Temple's bound with a proved gap for a 12-site piece of the triangular lattice in the Hubbard model

The sites, with one orbital each, lie on a triangular grid:

   1   2   3   4
 5   6   7   8   9
  10      11
        12

The 20 nearest-neighbour bonds are 1–2–3–4, 5–6–7–8–9, 11–12, 1–5, 1–6, 2–6, 2–7, 3–7, 3–8, 4–8, 4–9, 5–10, 6–10, 7–11 and 8–11. The Hamiltonian is H = −t Σ hᵢⱼ + U Σ nᵢ↑nᵢ↓, where hᵢⱼ = Σσ (c†ᵢσ cⱼσ + h.c.) hops along a bond. Here t = 1 and U = 6, so energies are in units of t.

With five electrons and total spin 3/2, this finite lattice model has 5,148 multiplets, with energies E₀ ≤ E₁ ≤ …. We bound E₀ from both sides, using only products of the Hamiltonian with vectors.

Bounds are rounded outwards: lower ones (including Temple's ρ) down, and upper ones (the mean energies) up. Differences and percentages come from the printed numbers.

Temple's inequality says that a state with mean energy m and variance σ² gives E₀ ≥ m − σ²/(ρ − m), provided that m < ρ ≤ E₁. It follows from ⟨(H − E₀)(H − ρ)⟩ ≥ 0. A Ritz value for E₁ is an upper bound, so it can't serve as ρ. But the repulsion is positive, so no level Eⱼ falls as U grows, and at U = 0 all are known. The one-electron levels are −3.8413, −2.7411, −1.2879, −1.0630, −0.1873, 0.2387, 0.5396, 1.2393, 1.3226, 1.6373, 2 and 2.1432. Listing their occupations from the lowest up, the free quartets begin:

level | occupations | energy
E₀ | 2111 | −12.7746
E₁ | 21101 | −11.8989
E₂ | 1211 | −11.6744
E₃ | 21011 | −11.6740
E₄ | 211001 | −11.4729
E₅ | 210101 | −11.2480

The free E₁ gives ρ = −11.899, but at U = 6 the best trial state has m = −11.541977, which is above it. So start from E₅ ≥ −11.249 and raise U in steps, with the start and the steps planned from the numerical low spectrum up to the final U. Eⱼ ≥ x means that at most j levels lie below x, so finding i of them in a window under x leaves at most j − i below the window, there and at all larger U. Residuals verify each value to 10⁻⁴ (0.1 s in all, without the planning).

U | known | eigenvalues found below that | conclusion
0.65 | E₅ ≥ −11.249 | −11.2652 | E₄ ≥ −11.266
1.35 | E₄ ≥ −11.266 | −11.2727, −11.3048 | E₂ ≥ −11.305
2.3 | E₂ ≥ −11.305 | −11.31392 | E₁ ≥ −11.315

So ρ = −11.315 is valid at U = 6, whereas such a chain from E₂ or E₄ is estimated to end near −11.69 or −11.51. The trial states are Lanczos vectors grown from the free ground quartet, which has Σ⟨nᵢ↑nᵢ↓⟩ = 0.01174 + 0.05356 + 0.04227 + 0.02021 + 0.01367 + 0.04146 + 0.06654 + 0.04687 + 0.00800 + 0.00591 + 0.02600 + 0.00108 = 0.33731, and so m ≈ −12.7746 + 6×0.33731. The tridiagonal matrix begins with −10.75, −0.34, −2.66, −3.04, −3.13 on its diagonal and 2.84, 2.37, 4.64, 3.50 beside it. Lehmann's bound is Temple's for the vector of the same Krylov space that makes it highest. Widths are shares of the 0.792 that m gains in all.

Lanczos steps | m ≥ E₀ | σ² | ρ − m | Temple | width | Lehmann | width
0 | −10.750 | 8.05 | −0.565 | no bound | – | no bound | –
1 | −11.4738 | 0.342 | 0.1588 | −13.63 | 272% | −13.57 | 265%
2 | −11.514 | 0.104 | 0.199 | −12.04 | 66% | −11.92 | 51%
3 | −11.531 | 0.0356 | 0.216 | −11.70 | 21% | −11.65 | 15%
4 | −11.537 | 0.0204 | 0.222 | −11.629 | 12% | −11.587 | 6.3%
6 | −11.5411 | 0.00366 | 0.2261 | −11.558 | 2.1% | −11.5497 | 1.1%
8 | −11.5418 | 0.000646 | 0.2268 | −11.5447 | 0.37% | −11.5434 | 0.20%
10 | −11.541945 | 0.000140 | 0.226945 | −11.54257 | 0.079% | −11.54226 | 0.040%
12 | −11.541970 | 0.000034 | 0.226970 | −11.54212 | 0.019% | −11.542042 | 0.0091%
15 | −11.541977 | 0.0000048 | 0.226977 | −11.541999 | 0.0028% | −11.541987 | 0.0013%

Taking E₀ ≈ −11.541977, after three steps the upper bound is off by 0.011 and Temple's by 0.16. The inequality allows the admixed states to sit at ρ, 0.227 above E₀, while their typical excitation energy σ²/(m − E₀) is 0.0356/0.011 ≈ 3.2. The numerical E₁ ≈ −10.808 in place of ρ would narrow Temple's last bracket by a factor of 3.23. Temple's last bound is −11.541999, and Lehmann's best gives −11.541987 ≤ E₀ ≤ −11.541977. This quartet is nondegenerate, with the next at least 0.226977 higher.